Stability against breakup of charges (+3, −3, −3, +4) of masses (10, 10, 10, 1) in a plane

Four point charges move in a continuous plane, with H = Σ pᵢ²/2mᵢ + Σᵢ<ⱼ qᵢqⱼ/rᵢⱼ and ħ = 1. Particles 1 to 4 have charges +3, −3, −3, +4 and masses 10, 10, 10, 1. E is the bottom of the spectrum, at zero total momentum, with identical particles symmetric in space. Labels such as 12 name groups of particles. Is there a bound state, and by how much?

All bounds are rounded outwards (lower ones down, upper ones up), with T and the required −V rounded up. Percentages come from the printed numbers and, except the first trial function's, are rounded down.

By the HVZ theorem the continuum starts at the lowest breakup into two fragments. A trial energy proves binding only against lower bounds on those. A fragment with no attraction counts as 0, and a pair with attraction −g/r and ν = 1/mᵢ + 1/mⱼ has −2g²/ν. Triples are bounded below by a verified local energy (Barta) or by their pairs. Upper bounds come from Gaussians or from their own breakups. Rounded outwards:
12, 13: g = 9, ν = 0.2, energy −810
24, 34: g = 12, ν = 1.1, energy [−261.82, −261.81]
123: [−915.58, −908.48], at least 12% below its pair 12
124, 134: [−811.82, −810.00], not shown to be below its pair 12
234: [−374.45, −371.99], at least 42% below its pair 24

The breakups, up to symmetry, are:
fragments | their charges | energy
12 + 34 | 0, +1 | [−1071.82, −1071.81]
123 + 4 | −3, +4 | [−915.58, −908.48]
124 + 3 | +4, −3 | [−811.82, −810.00]
234 + 1 | −2, +3 | [−374.45, −371.99]
14 + 23 | +7, −6 | 0
The lowest is 12 + 34.

A first trial function is exp(−Σ aᵢⱼrᵢⱼ²), with a₁₂ = a₁₃ = 1400, a₂₄ = a₃₄ = 86 and the rest zero. Its kinetic energy is Σaν ≈ (2 × 1400 × 0.2 + 2 × 86 × 1.1) ≈ 749. Each ⟨1/r⟩ is √(2π/Ω), where Ω is the pair's resistance in a network of conductances aᵢⱼ: Ω₁₂ = Ω₁₃ = 6.936×10⁻⁴, Ω₁₄ = 0.006171, Ω₂₃ = 0.001346, Ω₂₄ = Ω₃₄ = 0.006150. The potential energy is −18 × 95.18 + 12 × 31.91 + 9 × 68.32 − 24 × 31.96 ≈ −1482. The total, about −733, is 32% short of −1071.82.

Sums of such Gaussians, symmetrized and with every aᵢⱼ locally optimized as a random search adds terms, under a growing cap on their widths, give in ball arithmetic the upper bounds U. Margins are relative, and rounded down.
Gaussians | U | margin below −1071.82 | seconds
1 | −899 | −16.2% | 0.01
3 | −1077 | 0.483% | 0.05
8 | −1152 | 7.48% | 0.2
20 | −1174.71 | 9.59% | 0.7
60 | −1180.12 | 10.1% | 1.9
200 | −1180.53 | 10.1% | 8.8

U first passes −1071.82 with three Gaussians. The system is bound, by at least 108. A separate splitting of H into triples gives E ≥ −1359.8, so the binding energy is at most 288.

In the last trial state (⟨1/r⟩ is rounded so as to raise the energy, and ⟨r⟩ is uncertified):
pairs | qᵢqⱼ | ⟨1/r⟩ | ⟨r⟩ | ⟨r⟩ of the pair alone
12, 13 | −9 | 128.18 | 0.0183 | 0.0111
14 | +12 | 33.603 | 0.0504 | –
23 | +9 | 55.396 | 0.0277 | –
24, 34 | −12 | 39.814 | 0.0478 | 0.0458
Its potential energy is thus V ≤ −2360.9, and its kinetic energy is found to be T ≤ 4348.2/m₁ + 2456.8/m₂ + 2456.8/m₃ + 254.37/m₄. For other masses the same state, best dilated, gives E ≤ −V²/(4T). That proves binding if it's below each breakup whose fragments don't have opposite charges, since a 1/r tail binds any that do. For example:
change | T | E ≤ | those breakups ≥ | verdict
m₁ × 0.8 | 1289.3 | −1080.7 | −981.9 (12 + 34) | bound
m₁ × 1.25 | 1093.6 | −1274.1 | −1161.9 (12 + 34) | bound
m₂ × 0.8 | 1242.0 | −1121.9 | −1066.0 (13 + 24) | bound
m₂ × 1.25 | 1131.5 | −1231.5 | −1161.9 (12 + 34) | bound
m₄ × 0.8 | 1244.2 | −1119.9 | −1023.4 (12 + 34) | bound
m₄ × 1.25 | 1129.7 | −1233.4 | −1130.0 (12 + 34) | bound
m₂ and m₃ × 0.8 | 1303.4 | −1069.0 | −976.0 (12 + 34) | bound
m₂ and m₃ × 1.25 | 1082.3 | −1287.5 | −1166.7 (12 + 34) | bound
At the original masses it's enough that −V ≥ 2249.8 > √(4 × 1180.6 × 1071.82). The repulsions add up to at most 901.8 and can only raise thresholds, so they could all be 12% stronger.